Is there a gap in a qutrit chain with the moves 11 ↔ 20 and 12 ↔ 21?

Each site of an infinite chain has the states |0⟩, |1⟩, |2⟩, and H = Σhᵢ, where hᵢ acts on 2 consecutive sites as 3P₁ + P₂ + P₃, with orthogonal projectors on
P₁: |11⟩ + |20⟩
P₂: 3|12⟩ − |21⟩
P₃: |10⟩
Bound Δ, the infimum of the positive spectrum over all finite defects and domain walls between zero-energy states.

All bounds are rounded outwards (lower ones down, upper ones up). The percentage width comes from the printed bounds, as does the percentage after “at least”, which is rounded down.

The moves conserve the count N(1) + 2N(2). Up to period 3, the repeating patterns on which no term acts are 0 and 2.

Upper bounds. H maps a finite defect in such patterns only to other shapes and positions of it, and any positive level among these is at least Δ (z is the Bloch phase per step, tried at ±1). A search of hundreds of defects for low levels gave these examples:
- …000 1 000… cannot move. On it H = 1.
- …000 2 000… and …000 11 000… form a closed class, which stays in place. On it 2H = [[3,3], [3,5]]. Here the lowest level is (4 − √10)/2 ≤ 0.4189.
- …222 1 222… only hops, in steps of 1. On it 10H = 10 − 3z − 3z⁻¹. At z = 1 this is 2/5.
- …222 0 222… reaches more than 1000 shapes. Keeping 3, 10, 40, 200, 1000 of them, always adding the narrowest neighbour (widths up to 3, 10, 40, 200, 1000), and minimizing ⟨H²⟩/⟨H⟩, which ignores zero modes, gives Δ ≤ 0.386, 0.3275, 0.3275, 0.3275, 0.3275, the last at z = 1.

On 3 sites, h₁+h₂ splits the strings on which it acts into connected classes:
010 (and 3 more with this spectrum): 1
011 020: [[3,3], [3,3]]/2, eigenvalues 0, 3
012 021: [[9,−3], [−3,1]]/10, eigenvalues 0, 1
110 200: [[5,3], [3,3]]/2, characteristic polynomial 2x² − 8x + 3, eigenvalues (4 − √10)/2, (4 + √10)/2
111 120 201 210: [[30,15,15,0], [15,24,0,−3], [15,0,15,0], [0,−3,0,11]]/10, characteristic polynomial 40x⁴ − 320x³ + 732x² − 540x + 81, eigenvalues 0.199, 1.06, 2.05, 4.70
112 121 202 211 220: [[24,−3,15,0,0], [−3,10,0,−3,0], [15,0,15,0,0], [0,−3,0,16,15], [0,0,0,15,15]]/10, characteristic polynomial x(400x⁴ − 3200x³ + 8164x² − 6984x + 1557), eigenvalues 0, 0.342, 1.05, 3.07, 3.54
122 212 221: [[9,−3,0], [−3,10,−3], [0,−3,1]]/10, eigenvalues 0, 7/10, 13/10

A short certificate, checked exactly, is M = 0.55{h₁,h₂} + 0.32{h₂,h₃} + 0.13{h₃,h₄} + 0.8{h₁,h₃} + 0.2{h₂,h₄} + {h₁,h₄} + ΣᵢΣ_P aᵢ(P) g(P) Pᵢ ≥ 0, where h = Σg(P) P:
projector | g | a₁, a₂, a₃, a₄ | g − Σa
P₁ | 3 | 1.3, 0.75, 0.6, 0.2 | 0.15
P₂ | 1 | 0.1, 0.45, 0.25, 0.05 | 0.15
P₃ | 1 | 0.01, 0.4, 0.25, 0.19 | 0.15
The anticommutators have total weight 1 at each distance up to 3, as in H², and farther terms commute and have products ≥ 0. So the translates of M add up to at most H² − 0.15H, and Δ ≥ 0.15.

Lower bounds. Let εₘ be the least nonzero level of m consecutive terms with open ends. Terms more than 1 apart commute, so their products are ≥ 0, and ‖h‖ ≤ 3. Squaring the block and adding its translates, as Knabe did, then gives Δ ≥ (mεₘ − 3)/(m − 1), which no length below makes positive. More flexibly, a semidefinite program makes Σᵢⱼhᵢhⱼ/(m − |i − j|) − γΣhᵢ/m + Y⊗1 − 1⊗Y ≥ 0 on the block, where Y acts on the excited states of m − 1 terms, within each class of strings that they connect. Over all translates Y cancels and only distant products are missing, so H² ≥ γH and Δ ≥ γ.
m | largest matrix | εₘ ≥ | in the class of | unknowns in Y | γ | seconds
2 | 5 | 0.1992 | 111 | 3 | fails (≈ −1.1) | 0.02
3 | 12 | 0.1833 | 1112 | 32 | 0.257 | 0.1
4 | 30 | 0.1806 | 11122 | 227 | 0.308 | 0.4
5 | 76 | 0.1801 | 111222 | 1508 | 0.3227 | 3
6 | 196 | 0.1800 | 1112222 | – | not run | 0.2

What mattered at m = 5. Each version of that inequality is limited by a worst block state (uncertified), whose products at distance 0, 1, … add up to about the best γ, in units of its energy. With Y = 0 it has ≈0, ≈0, ≈0, 66, 34% of its energy on successive terms, whereas Y forces equal shares.
version | % of its energy in the leading parts of h | products by distance | γ
Y = 0 | P₂: 56, P₁: 38, P₃: 6 | 1.756, −1.919, ≈0, ≈0, ≈0 | none
no products beyond distance 1 | P₂: 86, P₁: 14 | 1.279, −1.129 | 0.150
full | P₂: 88, P₁: 12 | 1.247, −0.937, 0.009, 0.002, 0.002 | 0.3227

So 0.3227 ≤ Δ ≤ 0.3275, a width of 1.5% of the upper bound. The level ε₆ ≤ 0.1801, with ≈0, <1, 1, 5, 67, 27% of its energy on successive terms, lies at least 44% below Δ: the ends put it inside the bulk gap.